Ising model on the star lattice, with J₁, J₂, J₃ and h

The infinite star lattice has sites (0,−5), (−5,0), (5,0), (3,1), (1,3), (0,5), repeated with periods (4,4) and (−4,8), with metric R² = x² + xy + y². Each site has a spin σ = ±1, and H = Σ J σᵢσⱼ − Σ h σᵢ, counting each pair once, with couplings labelled by symmetry class.

class | R² | example | pairs per site
1 | 3 | (5,0) to (3,1) | 1
2 | 4 | (3,1) to (1,3) | 1/2
3 | 13 | (5,0) to (1,3) | 2

Bound the ground-state energy per site, E₀, for (J₁, J₂, J₃, h) = (3, 2, 1, 5), (20, −2, −5, 1), (3, 1, 1, 1), (3, 2, 2, 6), (4, −2, 1, 1) and (−3, −2, 1, 1).

With spatial averages M = ⟨σ⟩ and C = ⟨σᵢσⱼ⟩, the energy per site is E = J₁C₁ + (1/2)J₂C₂ + 2J₃C₃ − hM. An inequality that holds in every state of a small cluster can be averaged over all the cluster's symmetry images. That makes it a linear constraint on these moments in any configuration, periodic or not. Below, a, b, c, … are the values on a cluster's sites, in order, and brackets give the classes of their pairs. Each step adds a constraint that the last optimum violates, and minimizes E again. The steps were picked from a wider search, with the final certificate known.

For (3, 2, 1, 5), E = −5M + 3C₁ + C₂ + 2C₃. Term by term, E ≥ −11 at the moments (M, C₁, C₂, C₃) = (1, −1, −1, −1).
On the pair a (5,0), b (3,1) [in class 1], L₁ = ⟨(1−a)(1−b)⟩ = 1 − 2M + C₁ ≥ 0. It was −2 at the last optimum; now linear programming gives E ≥ −6 at (0, −1, −1, −1).
On the triangle a (4,−1), b (5,0), c (1,3) [ab in class 1; ac, bc in 3], ⟨(a+b+c)²⟩ = 3 + 2C₁ + 4C₃ ≥ 1, as the sum is odd, so L₂ = 1 + C₁ + 2C₃ ≥ 0. It was −2; now E ≥ −5 at (1, 1, −1, −1).
On (3,1), (1,3) [in class 2], L₃ = ⟨(1−a)(1−b)⟩ = 1 − 2M + C₂ ≥ 0. It was −2; now E ≥ −4 at (0, −1, −1, 0).
On (4,−1), (5,0), (3,1) [all pairs in class 1], (a+b+c)² ≥ 1 gives L₄ = 1 + 3C₁ ≥ 0. It was −2; now E ≥ −11/3 at (1/3, −1/3, −1/3, −1/3).
On a (4,−1), b (5,0), c (3,1), d (1,3) [ab, ac, bc in 1; cd in 2; ad, bd in 3], ⟨(a+b+c+d−1)²⟩ = 5 − 8M + 6C₁ + 2C₂ + 4C₃ ≥ 1, so L₅ = 2 − 4M + 3C₁ + C₂ + 2C₃ ≥ 0. It was −4/3; now E ≥ −3 at (1, 1, 1, −1).
On (5,0), (1,3) [in class 3], L₆ = ⟨(1−a)(1−b)⟩ = 1 − 2M + C₃ ≥ 0. It was −2; now E ≥ −5/2 at (1/2, 0, 0, 0).
The certificate is E + 5/2 = (3/8)L₁ + (1/8)L₃ + (7/8)L₅ + (1/4)L₆, in which no term is negative. From above, a search of periodic cells suggests σ = −1 only at (−1,−3), (4,−3), (7,0), (−4,3), (1,3), (1,8), with periods (8,8), (−8,16) (24-site cell). Per cell 12 of 24, 6 of 12 and 24 of 48 pairs are antiparallel, which matches the optimum, so E₀ = −5/2.
Relative to the ordering energy (a uniformly random configuration’s energy minus this one’s), 5/2, the gap went 340%, 140%, 100%, 60%, 47%, 20%, 0, and dropping one constraint reopens it to 20% (L₁), 6.7% (L₃), 47% (L₅) or 20% (L₆). For general couplings the multipliers are (2J₁ − 3J₂ − 12J₃ + 3h)/8 on L₁, (3J₂ + h − 2J₁ − 4J₃)/8 on L₃, (2J₁ + J₂ + 4J₃ − h)/8 on L₅ and (4J₃ + h − 2J₁ − J₂)/4 on L₆. Varying h alone, the proof holds for 4 ≤ h ≤ 12. Below 4 the structure is beaten by σ = −1 only where x + y ≡ 0, 3, 5 mod 8 (12-site cell), with moments (0, −1/3, −1/3, −1/3). Above 12 it is beaten by σ = +1 everywhere, with moments (1, 1, 1, 1).

For (20, −2, −5, 1), E = −M + 20C₁ − C₂ − 10C₃. With L₁ to L₆, E ≥ −18 at (1/3, −1/3, 1, 1).
On the sites of L₂, (a+b−c)² ≥ 1 gives L₇ = 1 + C₁ − 2C₃ ≥ 0. It was −4/3; now E ≥ −34/3 at (1/3, −1/3, 1, 1/3).
On (5,0), (3,1), (1,3) [ab in 1; bc in 2; ac in 3], (a+b−c)² ≥ 1 gives L₈ = 1 + C₁ − C₂ − C₃ ≥ 0. It was −2/3; now E ≥ −32/3 at (1/3, −1/3, 1/3, 1/3).
On the sites of L₅, ⟨(a+b+c−d−1)²⟩ = 5 − 4M + 6C₁ − 2C₂ − 4C₃ ≥ 1, so L₉ = 2 − 2M + 3C₁ − C₂ − 2C₃ ≥ 0. It was −2/3; now E ≥ −31/3 at (0, −1/3, 1/3, 1/3).
The certificate is E + 31/3 = (55/12)L₄ + (17/4)L₇ + (1/2)L₈ + (1/2)L₉. Take σ = −1 only where x − y ≡ 1, 2, 3 mod 8 (12-site cell). Per cell 8 of 12, 2 of 6 and 8 of 24 pairs are antiparallel, which matches the optimum, so E₀ = −31/3.
Relative to the ordering energy, 31/3, the gap went 74%, 9.7%, 3.2%, 0, and dropping one constraint reopens it to 89% (L₄), 55% (L₇), 3.2% (L₈) or 3.2% (L₉). The simpler choice of σ = −1 only where x + y ≡ 1 mod 4 (6-site cell) has moments (1/3, −1/3, −1/3, 1/3), so the certificate's nonzero term is L₈ = 2/3, and it lies (1/2)·(2/3) = 1/3 above the lower bound.

For (3, 1, 1, 1), E = −M + 3C₁ + (1/2)C₂ + 2C₃. With L₁ to L₉, E ≥ −2 at (−1/6, −1/3, −1, −1/3).
On the sites of L₈, (a+b+c)² ≥ 1 gives L₁₀ = 1 + C₁ + C₂ + C₃ ≥ 0. It was −2/3; now E ≥ −11/6 at (0, −1/3, −1/3, −1/3).
The certificate is E + 11/6 = (5/8)L₂ + (11/24)L₄ + (1/4)L₅ + (1/4)L₁₀. Take σ = −1 only where x + y ≡ 0, 3, 5 mod 8 (12-site cell). Per cell 8 of 12, 4 of 6 and 16 of 24 pairs are antiparallel, which matches the optimum, so E₀ = −11/6.
Relative to the ordering energy, 11/6, the gap went 9.1%, 0, and dropping one constraint reopens it to 45% (L₂), 40% (L₄), 18% (L₅) or 9.1% (L₁₀). As M = (1/8)L₂ + (1/8)L₄ − (1/4)L₅ + (1/4)L₁₀, any configuration within ε of E₀ has −ε ≤ M ≤ ε.

For (3, 2, 2, 6), E = −6M + 3C₁ + C₂ + 4C₃. With L₁ to L₁₀, E ≥ −18/5 at (1/5, 1/5, −3/5, −3/5).
The certificate is E + 18/5 = (3/5)L₂ + (1/5)L₃ + (4/5)L₅ + (6/5)L₆. Take σ = −1 only at (0,−17), (4,−13), (5,−12), (3,−4), (4,−3), (−3,−1), (−19,0), (−5,0), (7,0), (17,0), (−21,1), (8,1), (−11,3), (1,3), (−17,5), (−5,5), (0,5), (0,19), with periods (8,8), (24,−24) (48-site cell). Per cell 20 of 48, 18 of 24 and 72 of 96 pairs are antiparallel, and the moments are (1/4, 1/6, −1/2, −1/2), so −18/5 ≤ E₀ ≤ −7/2. The gap, (3/5)·(1/6) = 1/10, comes from L₂ = 1/6. The search did not close it.
Relative to the ordering energy, 7/2, the gap is 2.9%, and dropping one constraint widens it to 14% (L₂), 33% (L₅) or 71% (L₆). Dropping just L₃ costs nothing. The simpler choice of σ = −1 only where x + y ≡ 0 mod 2 (6-site cell) has moments (1/3, −1/3, 1, −1/3), so the certificate's nonzero term is L₃ = 4/3, and it lies (1/5)·(4/3) = 4/15 above the lower bound.

For (4, −2, 1, 1), E = −M + 4C₁ − C₂ + 2C₃. With L₁ to L₁₀, E ≥ −10/3 at (1/3, −1/3, 1, −1/3).
The certificate is E + 10/3 = (1/2)L₁ + L₂ + (5/6)L₄ + (1 − C₂). Take σ = −1 only where x + y ≡ 0 mod 2 (6-site cell). Per cell 4 of 6, 0 of 3 and 8 of 12 pairs are antiparallel, which matches the optimum, so E₀ = −10/3.
Relative to the ordering energy, 10/3, dropping one constraint reopens the gap to 30% (L₂) or 5.0% (L₄). Dropping just L₁ costs nothing. For general couplings the multipliers are h/2 on L₁, J₃ on L₂, (2J₁ − 2J₃ − h)/6 on L₄ and −J₂/2 on (1 − C₂). Varying J₂ alone, the proof holds for J₂ ≤ 0.

For (−3, −2, 1, 1), E = −M − 3C₁ − C₂ + 2C₃. With L₁ to L₁₀, E ≥ −6 at (0, 1, 1, −1).
On the sites of L₈, (a−b+c)² ≥ 1 gives L₁₁ = 1 − C₁ − C₂ + C₃ ≥ 0. It was −2; now E ≥ −4 at (0, 1, −1, −1).
The certificate is E + 4 = (1/2)L₆ + L₁₁ + 2(1 − C₁) + (1/2)(1 + C₃). Take σ = −1 only where x − y ≡ 2 mod 3 (6-site cell). Per cell 0 of 6, 3 of 3 and 12 of 12 pairs are antiparallel, which matches the optimum, so E₀ = −4.
Relative to the ordering energy, 4, the gap went 50%, 0, and dropping one constraint reopens it to 50% (L₁₁). Dropping just L₆ costs nothing. For general couplings the multipliers are h/2 on L₆, −J₂/2 on L₁₁, (J₂ − 2J₁)/2 on (1 − C₁) and (J₂ + 4J₃ − h)/2 on (1 + C₃). Varying J₃ alone, the proof holds for J₃ ≥ 3/4. Below 3/4 the structure is beaten by σ = +1 everywhere, with moments (1, 1, 1, 1).

The searches whose results were kept took 0.4 s.